How much do the electrons of Fr²⁴⁺ repel?

The francium ion Fr²⁴⁺ has 63 electrons and a fixed nucleus, with H = Σᵢ(−½∇ᵢ² − 87/rᵢ) + W (continuum, nonrelativistic, atomic units), where W sums 1/rᵢⱼ over 1953 pairs. Bound ⟨W⟩ and ⟨Σ1/rᵢ⟩ in an exact ground state, of energy E.

Bounds are rounded outwards (lower ones down, upper ones up). The gap and percentages come from the printed numbers.

The Hartree–Fock determinant [Kr] 4d¹⁰ 4f¹⁴ 5s² 5p ²P° gives E ≤ −22248. So for any number t, a lower bound L on H + tW gives, in the ground state, t⟨W⟩ ≥ L − E ≥ L + 22248. Smearing the 63 electrons to Gaussians of width s lowers their repulsion, and their difference from a screening charge (charges q shaped like exp(−r²/a²)) has a positive Coulomb energy. Dropping that square gives Onsager's inequality W ≥ Σᵢu(rᵢ) − D, with u(r) = maxₛ[Σq erf(r/√(a² + s²))/r − 1/(√(2π)s)] and D = ΣΣqq′/√(π(a² + a′²)). That leaves independent electrons, whose lowest levels we add up. At t = 0, (q, a) = (1.9, 0.017), (6.5, 0.052), (17.2, 0.13), (37, 0.35) gives D ≤ 7230.80 (the unrounded sum of self-energies near 84.7, 324, 908, 1560 and cross terms near 255, 281, 226, 901, 767, 1923). At a few radii, with one term for each Gaussian and the smeared electron's self-energy last, adding the terms as rounded:

r | best s | u(r) | screened charge 87 − ru
0.01 | 0.012 | 96 + 136 + 148 + 119 − 33 = 466 | 82.3
0.03 | 0.017 | 58 + 122 + 145 + 119 − 23 = 421 | 74.4
0.1 | 0.037 | 19.0 + 63.3 + 121.2 + 115.5 − 10.8 = 308.2 | 56.2
0.3 | 0.088 | 6.3 + 21.7 + 56.9 + 93.8 − 4.5 = 174.2 | 34.7
1 | 0.37 | 1.90 + 6.50 + 17.19 + 36.80 − 1.08 = 61.31 | 25.7

Lower bounds on the filled levels of −½∇² − 87/r + u are 1s² −3335.13, 2s² −594.01, 2p⁶ −576.05, 3s² −164.48, 3p⁶ −155.43, 3d¹⁰ −138.05, 4s² −56.50, 4p⁶ −52.32, 4d¹⁰ −44.44, 4f¹⁴ −33.58, 5s² −26.64, 5p −24.87, so E ≥ −15376.21 − 7230.80 ≥ −22608. That gap, 360 or 1.6% of the upper bound's size, gets divided by t, so t can't be small, while a large t distorts the atom.

The ground state's kinetic energy is |E| (virial theorem), so rescaling it gives the sharper 2|E| − t⟨W⟩ ≤ 2√(|E||L|). As |E| − √(|E||L|) grows with |E| here, 22248 may stand for |E|. The table shows both versions.

t | L | ⟨W⟩, plain | ⟨W⟩, rescaled
−1 | −30731 | ≤ 8483 | ≤ 7800
−0.95 | −30261 | ≤ 8435 | ≤ 7788
−0.7 | −28010 | ≤ 8232 | ≤ 7759
−0.5 | −26328 | ≤ 8160 | ≤ 7817
−0.3 | −24755 | ≤ 8357 | ≤ 8134
−0.2 | −24010 | ≤ 8810 | ≤ 8643
−0.1 | −23294 | ≤ 10460 | ≤ 10340
0.1 | −21952 | ≥ 2960 | ≥ 2969
0.2 | −21329 | ≥ 4595 | ≥ 4643
0.3 | −20743 | ≥ 5016 | ≥ 5104
0.5 | −19710 | ≥ 5076 | ≥ 5229
0.7 | −18880 | ≥ 4811 | ≥ 5008
1 | −17845 | ≥ 4403 | ≥ 4645

At t = −0.7, with u and D multiplied by 0.3, (q, a) = (1.8, 0.017), (7.6, 0.051), (19, 0.13), (34.2, 0.25) gives 0.3D ≤ 2783.77 (the unrounded sum of self-energies near 22.8, 136, 332, 560 and cross terms near 86.1, 88.3, 83.2, 350, 345, 781) and, per electron, the lower bounds 1s² −3628.51, 2s² −822.14, 2p⁶ −815.84, 3s² −329.85, 3p⁶ −326.23, 3d¹⁰ −319.40, 4s² −172.77, 4p⁶ −170.72, 4d¹⁰ −166.87, 4f¹⁴ −161.59, 5s² −106.31, 5p −105.17, so H + tW ≥ −25226.03 − 2783.77 ≥ −28010. Hence ⟨W⟩ ≤ 2(22248 − √(22248 × 28010))/(−0.7) ≤ 7759.

At t = 0.5, with u and D multiplied by 1.5, (q, a) = (4.1, 0.026), (16.1, 0.1), (23.8, 0.33), (14.7, 1) gives 1.5D ≤ 7618.55 (the unrounded sum of self-energies near 387, 1551, 1027, 129 and cross terms near 1081, 499, 102, 1881, 399, 562) and, per electron, the lower bounds 1s² −3205.67, 2s² −502.99, 2p⁶ −478.06, 3s² −108.98, 3p⁶ −97.72, 3d¹⁰ −76.19, 4s² −20.80, 4p⁶ −16.51, 4d¹⁰ −8.83, 5s² −2.12, 5p⁶ −0.98, 6s² −0.07, 6p⁶ −0.03, 7s −0.02, so H + tW ≥ −12091.28 − 7618.55 ≥ −19710. Hence ⟨W⟩ ≥ 2(22248 − √(22248 × 19710))/0.5 ≥ 5229.

So 5229 ≤ ⟨W⟩ ≤ 7759, around the determinant's 6949. The width is 36% of that value and 7.0 times the energy gap, and rescaling removed 18% of the plain interval. The virial theorem also gives 87⟨Σ1/rᵢ⟩ = ⟨W⟩ + 2|E|, so ⟨Σ1/rᵢ⟩ is between (5229 + 44496)/87 ≥ 571 and (7759 + 45216)/87 ≤ 609. The determinant has 2 × 86.5 + 2 × 20.5 + 6 × 20.5 + 2 × 8.0 + 6 × 8.0 + 10 × 7.9 + 2 × 3.6 + 6 × 3.5 + 10 × 3.4 + 14 × 3.1 + 2 × 1.8 + 1 × 1.7 ≈ 591, subshell by subshell. The ratio of repulsion to nuclear attraction, ⟨W⟩/(⟨W⟩ + 2|E|), lies between 0.103 and 0.149.